Three different atoms in a one-dimensional trap

Atoms A, B and C of masses 6, 2 and 3 move on a continuous line, each in a harmonic trap with ħ = ω = 1. Pairs repel by gδ(x − x′), with g(AB) = 0.5, g(AC) = 1 and g(BC) = 0.5. E is the third level of odd parity of the internal motion, without the centre of mass's ½.

Bounds are rounded outwards (lower ones down, upper ones up). Gaps come from the printed numbers.

In mass-scaled coordinates this is a plane oscillator, where a pair of reduced mass μ makes a δ line of strength γ = g√μ: 0.5√(3/2) = 0.61237 for AB, 1√2 = 1.4142 for AC and 0.5√(6/5) = 0.54772 for BC. Each ordering fills a wedge of angle φ, with cos²φ = (3/2) × 2/6² = 1/12 (73.22°) for BAC, cos²φ = (3/2) × (6/5)/2² = 9/20 (47.87°) for ABC and cos²φ = 2 × (6/5)/3² = 4/15 (58.91°) for ACB. Free levels are 2, 2, 4, 4, 4, 4, 6, 6, …, and hard cores on all three pairs give 1 + 180°/47.87° in ABC, so 4 ≤ E ≤ 4.761.

Weinstein weakens each line by letting it act on only n Hermite modes. With G their free resolvent, each negative eigenvalue of 1/γ + G(ε) is a level lifted above ε. One mode for each line lifts this level by less than 0.01.

Rayleigh–Ritz with polynomials in each wedge's polar coordinates gives upper bounds. Gaps are relative to the shift from 4, about 0.0615.
n | trial functions | lower | upper | gap | time
1 | hard cores | 4.00 | 4.77 | 1252% | 0.12 s
2 | 18 | 4.06 | 4.21 | 244% | 0.14 s
4 | 60 | 4.061516 | 4.061579 | 0.10% | 0.16 s
8 | 126 | 4.06151822 | 4.06151847 | 0.00041% | 0.23 s
So 4.06151822 ≤ E ≤ 4.06151847. Eight modes give 4.000 without AB (whose trial ⟨V⟩ is 0.047), 4.038 without AC (whose trial ⟨V⟩ is 0.008) and 4.056 without BC (whose trial ⟨V⟩ is 0.004).

The same methods enclose the other low levels of this symmetry.
level | free | bounds (lower at n = 8) | all cores hard
lowest | 2 | [2.449240, 2.449245] | 1 + 180°/73.22° ≈ 3.458 in BAC
second | 2 | [2.629852, 2.629863] | 1 + 180°/58.91° ≈ 4.056 in ACB
fourth | 4 | [4.399991, 4.400003] | 3 + 180°/73.22° ≈ 5.458 in BAC
fifth | 4 | [4.549338, 4.549368] | 1 + 360°/73.22° ≈ 5.917 in BAC
sixth | 4 | [4.675119, 4.675122] | 3 + 180°/58.91° ≈ 6.056 in ACB

Scaling all couplings:
g(AB), g(AC), g(BC) | lower at n = 16 | upper
0.05, 0.1, 0.05 | 4.0063700 | 4.0063701
0.25, 0.5, 0.25 | 4.0313853 | 4.0313854
1, 2, 1 | 4.1177945 | 4.1177948
5, 10, 5 | 4.4138260 | 4.4138274